Density-matrix bounds for H₂SiCHCHSiH₂ as it twists about Si1–C1, (4e, 4o)

The model geometry is planar C2h, with these bond lengths in Å: Si1–C1, Si2–C2 1.77; C1–C2 1.42; Si1–H1, Si2–H6 1.45; Si1–H2, Si2–H5 1.45; C1–H3, C2–H4 1.08. Angles: C2–C1–Si1 126°, H3–C1–Si1 118°, H1–Si1–C1 122°, H2–Si1–C1 124°. Dihedrals: Si2–C2–C1–Si1 180°, C2–C1–Si1–H1 180°. From there the two halves turn rigidly about Si1–C1, until the dihedral H1–Si1–C1–C2 is θ = 180°, 160°, 140°, 125°, 110°, 100° and 90°. At each point H is the Coulomb Hamiltonian of 4 electrons in the 4 natural orbitals of a singlet CASSCF/6-31G solution, with 21 inner orbitals kept full. This finite model is defined by its integrals in double precision, and its lower bounds say nothing about the continuum.

Orbitals at 180° (main atomic weights):
1: π(Si–C, C–C); C 2p 76%, Si 3p 24%
2: π(Si–C); Si 3p 74%, C 2p 25%
3: π*(Si–C); Si 3p 77%, C 2p 23%
4: π*(Si–C, C–C); C 2p 74%, Si 3p 25%

E(θ) is H's lowest singlet eigenvalue, in millihartree (mEh) from −656.821 hartree. The correlation energy will mean its depth below the restricted Hartree–Fock solution of H that is reached from Φ, the closed-shell determinant of these orbitals with most weight in that state. How do the lower bounds hold up along this path, and do MP2 or coupled cluster fall below them?

Energy bounds are rounded outwards (lower ones down, upper ones up), and MP2, CCSD and CCSD(T) energies towards E. The bounds' gaps, and the percentages that follow, come from the printed numbers, and are rounded up where marked ≤.

⟨H⟩ is linear in the one- and two-electron density matrices (the moments), so its minimum under conditions that every state obeys is a lower bound, here certified in interval arithmetic. The minimizing moments are called the optimum. With annihilators a, occupations n = a†a and their total N, ⟨B†B⟩ ≥ 0 for any linear combination B of monomials aa (D), a†a† (Q) or a†a (G). For aaa (T1) or a†aa (T2), the three-electron terms cancel in ⟨B†B + BB†⟩ ≥ 0. The moments are spin-invariant, and obey the sum rules ⟨X(N − 4)⟩ = ⟨XS_z⟩ = 0 for X = 1 or a†a.

Full CI gives the trial state Ψ, which is numerically exact, so the gaps below are the lower bounds' own slack.
θ | natural occupations | weight of Φ | correlation energy | E ≤
180° | 1.91 1.75 0.25 0.09 | 0.83 | 60.6 | −61.115
160° | 1.91 1.73 0.27 0.09 | 0.82 | 61.7 | −56.931
140° | 1.90 1.67 0.33 0.10 | 0.79 | 65.5 | −45.376
125° | 1.90 1.56 0.44 0.10 | 0.73 | 72.3 | −33.965
110° | 1.89 1.37 0.63 0.11 | 0.64 | 85.8 | −23.531
100° | 1.88 1.19 0.81 0.11 | 0.55 | 100 | −19.033
90° | 1.88 1.00 1.00 0.11 | 0.01 | 120 | −17.448
At 90°, Φ's low weight depends on the choice of orbitals: Ψ's leading configuration has two open shells, and mixing those gives a closed-shell determinant with at least half that configuration's weight.

Lower bounds, with each gap as a share of the correlation energy:
θ | DQ | DQG | DQG+T1 | DQG+T1+T2
180° | −96.3 (58%) | −63.75 (4.3%) | −61.302 (0.31%) | −61.117 (≤ 0.0034%)
160° | −92.8 (58%) | −59.50 (4.2%) | −57.134 (0.33%) | −56.933 (≤ 0.0033%)
140° | −84.8 (60%) | −47.71 (3.6%) | −45.632 (0.39%) | −45.379 (0.0046%)
125° | −80.6 (65%) | −36.39 (3.4%) | −34.265 (0.41%) | −33.967 (≤ 0.0028%)
110° | −80.8 (67%) | −26.05 (2.9%) | −23.641 (0.13%) | −23.532 (≤ 0.0012%)
100° | −81.7 (63%) | −21.21 (2.2%) | −19.044 (0.011%) | −19.034 (≤ 0.0010%)
90° | −82.0 (54%) | −19.283 (1.5%) | −17.449 (≤ 0.00084%) | −17.449 (≤ 0.00084%)
mean seconds | 0.01 | 0.02 | 0.02 | 0.07

Next is the DQG optimum, uncertified. An eigenvalue is the least value of a condition's mean square over B with coefficients of norm 1 (– if above −10⁻⁵).
θ | DQG gap | largest difference from Ψ's occupations | T1 eigenvalue | T2 eigenvalue | gap closed by T1
180° | 2.635 | 0.0071 | −0.0076 | −0.013 | 93%
160° | 2.569 | 0.011 | −0.0078 | −0.013 | 92%
140° | 2.334 | 0.0099 | −0.0059 | −0.0089 | 89%
125° | 2.425 | 0.0033 | −0.0074 | −0.012 | 88%
110° | 2.519 | 0.015 | −0.011 | −0.018 | 96%
100° | 2.177 | 0.020 | −0.013 | −0.021 | 99.5%
90° | 1.835 | 0.0062 | −0.011 | −0.018 | 99.9%

At 180°, where the DQG gap is largest in mEh, Ψ has the leading weights |2200⟩ 0.832, |2020⟩ 0.094, |1111⟩ 0.051 (digits are occupations of that point's natural orbitals, in order). The DQG optimum violates T1, for example on orbitals 1 [π(Si–C, C–C)], 2 [π(Si–C)], 3 [π*(Si–C)] and 4 [π*(Si–C, C–C)]. Take B₁ = a₄↑a₁↓a₁↑ and B₂ = a₃↓a₂↑a₁↑ (braces are anticommutators).
rounded mean of | Ψ | DQG
{B₁†, B₁} = n₁↑n₁↓n₄↑ + (1−n₁↑)(1−n₁↓)(1−n₄↑) = 1 − n₁↑ − n₁↓ − n₄↑ + n₁↑n₁↓ + n₁↑n₄↑ + n₁↓n₄↑ | 0.005 | 0.005
{B₂†, B₂} = n₁↑n₂↑n₃↓ + (1−n₁↑)(1−n₂↑)(1−n₃↓) | 0.006 | 0.004
{B₁†, B₂} = [n₁↑ + (1−n₁↑)]a†₁↓a†₄↑a₃↓a₂↑ = a†₁↓a†₄↑a₃↓a₂↑ | −0.005 | −0.009
In the last column the cross term's size exceeds the Cauchy–Schwarz limit √(0.005×0.004) = 0.004. For B = B₁ + B₂, ⟨B†B + BB†⟩ = 0.005 + 0.004 − 2×0.009 = −0.009, against 0.001 in Ψ. Alone, this 2×2 block gives E ≥ −63.33, closing 16% of the gap.

At 90°, Ψ has the leading weights |2110⟩ 0.908, |1111⟩ 0.042, |0112⟩ 0.032. The DQG optimum violates T1, for example on orbitals 1 [π(C1–C2, Si2–C2)], 2 [nonbonding] and 4 [π*(C1–C2, Si2–C2)]. Take B₁ = a₂↑a₁↓a₁↑, B₂ = a₄↓a₄↑a₂↑ and B₃ = a₄↑a₂↓a₁↑.
rounded mean of | Ψ | DQG
{B₁†, B₁} = n₁↑n₁↓n₂↑ + (1−n₁↑)(1−n₁↓)(1−n₂↑) = 1 − n₁↑ − n₁↓ − n₂↑ + n₁↑n₁↓ + n₁↑n₂↑ + n₁↓n₂↑ | 0.476 | 0.485
{B₂†, B₂} = n₂↑n₄↑n₄↓ + (1−n₂↑)(1−n₄↑)(1−n₄↓) | 0.476 | 0.483
{B₃†, B₃} = n₁↑n₂↓n₄↑ + (1−n₁↑)(1−n₂↓)(1−n₄↑) | 0.028 | 0.020
{B₁†, B₂} = [n₂↑ + (1−n₂↑)]a†₁↑a†₁↓a₄↓a₄↑ = a†₁↑a†₁↓a₄↓a₄↑ | −0.173 | −0.196
{B₁†, B₃} = [n₁↑ + (1−n₁↑)]a†₁↓a†₂↑a₄↑a₂↓ = a†₁↓a†₂↑a₄↑a₂↓ | 0.095 | 0.095
{B₂†, B₃} = −[n₄↑ + (1−n₄↑)]a†₂↑a†₄↓a₂↓a₁↑ = −a†₂↑a†₄↓a₂↓a₁↑ | −0.095 | −0.095
For B = B₁ − B₂ − 6B₃, the last column gives ⟨B†B + BB†⟩ = 0.485 + 0.483 + 36×0.020 + 2×0.196 − 12×0.095 − 12×0.095 = −0.200, against 0.026 in Ψ. Alone, this 3×3 block gives E ≥ −18.050, closing 67% of the gap.

MP2, CCSD (iterated from the CISD amplitudes) and CCSD(T) are floating-point values for the same H, on the restricted Hartree–Fock solution that Φ relaxes to. A value below a lower bound is marked with the first rung that shows it. Unmarked values lie above E.
θ | HOMO–LUMO gap (hartree) | MP2 | CCSD | CCSD(T)
180° | 0.28 | −28.7 | −61.77 < DQG+T1 | −61.77 < DQG+T1
160° | 0.27 | −23.6 | −57.68 < DQG+T1 | −57.68 < DQG+T1
140° | 0.25 | −8.3 | −46.42 < DQG+T1 | −46.44 < DQG+T1
125° | 0.23 | 9.4 | −35.41 < DQG+T1 | −35.52 < DQG+T1
110° | 0.20 | 31.8 | −25.50 < DQG+T1 | −25.9 < DQG+T1
100° | 0.18 | 48.4 | −21.7 < DQG | −22.3 < DQG
90° | 0.16 | 65.0 | −21.2 < DQG | −22.2 < DQG
CCSD is below this H's exact energy at 180°, 160°, 140°, 125°, 110°, 100° and 90°, at 90° by at least −17.449 − (−21.2) = 3.751 mEh (3.1% of the correlation energy). CCSD(T) is below this H's exact energy at 180°, 160°, 140°, 125°, 110°, 100° and 90°, at 90° by at least −17.449 − (−22.2) = 4.751 mEh (4.0% of the correlation energy).

One point's lower bound and another's upper bound enclose E(90°) − E(180°), which the trial energies put at 43.667.
conditions | at least | at most | width over that
DQG | −19.283 − (−61.115) = 41.832 | −17.448 − (−63.75) = 46.302 | 10%
DQG+T1 | −17.449 − (−61.115) = 43.666 | −17.448 − (−61.302) = 43.854 | 0.43%
DQG+T1+T2 | −17.449 − (−61.115) = 43.666 | −17.448 − (−61.117) = 43.669 | 0.0069%
DQG proves that 180° is the lowest of these points in this orbital space, whereas DQ cannot rule out 160°, 140°, 125°, 110°, 100° or 90°.